Quantum bond vibrations in coronene, C₂₄H₁₂

In a Su–Schrieffer–Heeger model without Coulomb terms, 24 π electrons in all, each of spin ½, move on 24 carbon atoms, bonded along 1–2–3–4–5–6–7–8–9–10–11–12–13–14–15–16–17–18–19–20–21–22–23–24–15, 1–18, 3–20, 6–21, 9–22, 12–23, 19–24. The one-electron matrix h has −t on each of the 30 bonds, and each t is the coordinate of its own untruncated oscillator, with the potential (t − 1)²/κ and the quantum ω. In units of an unstrained bond's hopping, κ = 0.6 and ω = 0.1. Enclose the ground energy E, counted from the free oscillators' zero-point energy.

Bounds are rounded outwards (lower ones down, upper ones up), and both terms of a bond's energy are rounded so as to lower it. The tables' gaps come from the printed numbers.

At t = 1, det(x + h) = (x − 1)³(x + 1)³(x³ − 4x − 2)²(x³ − 4x + 2)²(x³ + 3x² − x − 5)(x³ − 3x² − x + 5). The occupied Hückel levels are −2.675, −2.214, −2.214, −1.675, −1.675, −1.539, −1.214, −1.000, −1.000, −1.000, −0.539, −0.539, which before rounding give −34.572. A Lewis structure that doubles 1–2, 3–20, 4–5, 6–21, 7–8, 9–22, 10–11, 12–23, 13–14, 15–24, 16–17, 18–19, at t = 1.6, gives E ≤ −12·2.6 = −31.2.

At any geometry the electrons' energy is at least −tr|X|, with X = h − μ, and tr|X| ≤ tr(A + XA⁻¹X)/2 for every matrix A > 0. That is quadratic in the t's, so H lies above a set of softened harmonic oscillators. For μ = 0 and a diagonal A, each atom adds −A/2. A bond gains −ct², with c the mean of 1/A on its two atoms, and its ground energy is −c/(1 − κc) + (ω/2)(√(1 − κc) − 1).
A = 2.2, as in McClelland's bound, gives E ≥ −24·1.1 − 30(0.625 + 0.0074) = −45.372. Better, take A = 2 on the twelve atoms with two bonds and 2.4 on the twelve atoms with three bonds:
six bonds of type 2–2: c = 1/2, 1 − κc = 7/10, energy −0.7143 − 0.0082
twelve bonds of type 2–3: c = 11/24, 1 − κc = 29/40, energy −0.6322 − 0.0075
twelve bonds of type 3–3: c = 5/12, 1 − κc = 3/4, energy −0.5556 − 0.0067
So E ≥ −(12·2 + 12·2.4)/2 − 6·0.7225 − 12·0.6397 − 12·0.5623 = −45.159.

From above, relaxing the bonds to t = 1 + κp, with p the bond order, moves the levels to −3.55, −2.97, −2.97, −2.26, −2.26, −2.09, −1.57, −1.46, −1.37, −1.37, −0.77, −0.77, at an elastic cost of 6.137. From the unrounded levels, that determinant gives E ≤ −40.692, and mixing in states with one phonon and one electron–hole pair gives E ≤ −40.777 (40 ms). The unrounded levels' HOMO–LUMO gap goes from 1.078 to 1.540. The tables give upper minus lower bound relative to the upper bound's gain over Hückel, here 6.205. The choice A = |X|, with μ at the Fermi level, makes the inequality exact at one geometry. At the relaxed one its diagonal is 1.80, 1.80, 2.12, 1.80, 1.80, 2.12, 1.80, 1.80, 2.12, 1.80, 1.80, 2.12, 1.80, 1.80, 2.12, 1.80, 1.80, 2.12, 2.09, 2.09, 2.09, 2.09, 2.09, 2.09. The first two rows are worked above, and each later bound is a separate certificate with a full matrix A.
A | E ≥ | gap
a number | −45.372 | 74%
by number of bonds | −45.159 | 71%
|X| with every t ≈ 1.35 | −41.113 | 5.4%
|X| at the relaxed geometry | −41.014 | 3.8%
optimized (10 ms) | −41.011 | 3.8%

At the relaxed geometry the comparison potential touches the true one and is convex, so for classical nuclei that geometry is the global minimum (to 10⁻⁶ in energy). The optimized A leaves frequencies of 0.71 to 0.87 times ω. Against the determinant it loses 0.319, 0.89% of that in the potential's minimum and 99.11% in zero-point energy, while the phonon admixture gains 0.085. Uncertified:
bonds | Hückel p | relaxed t | mean t in the lower bound
1–2, 4–5, 7–8, 10–11, 13–14, 16–17 | 0.75 | 1.46 | 1.45
1–18, 2–3, 3–4, 5–6, 6–7, 8–9, 9–10, 11–12 and 4 more | 0.54 | 1.31 | 1.31
3–20, 6–21, 9–22, 12–23, 15–24, 18–19 | 0.54 | 1.34 | 1.33
19–20, 19–24, 20–21, 21–22, 22–23, 23–24 | 0.52 | 1.31 | 1.31

one change | range of relaxed t | E ≥, relaxed A | E ≥, optimized A | E ≤ | gap
ω = 0.03 | as above | −40.790 | −40.789 | −40.719 | 1.1%
ω = 0.3 | as above | −41.655 | −41.630 | −40.922 | 11%
ω = 0.5 | as above | −42.296 | −42.230 | −41.043 | 18%
ω = 1 | as above | −43.899 | −43.664 | −41.284 | 35%
κ = 0.1 | 1.05 to 1.07 | −35.653 | −35.653 | −35.608 | 4.3%
κ = 0.2 | 1.10 to 1.15 | −36.730 | −36.730 | −36.643 | 4.2%
κ = 0.3 | 1.16 to 1.23 | −37.804 | −37.803 | −37.677 | 4.1%
κ = 1.2 | 1.60 to 1.94 | −47.402 | −47.394 | −46.981 | 3.3%
κ = 1.5 | 1.73 to 2.20 | −50.592 | −50.581 | −50.090 | 3.2%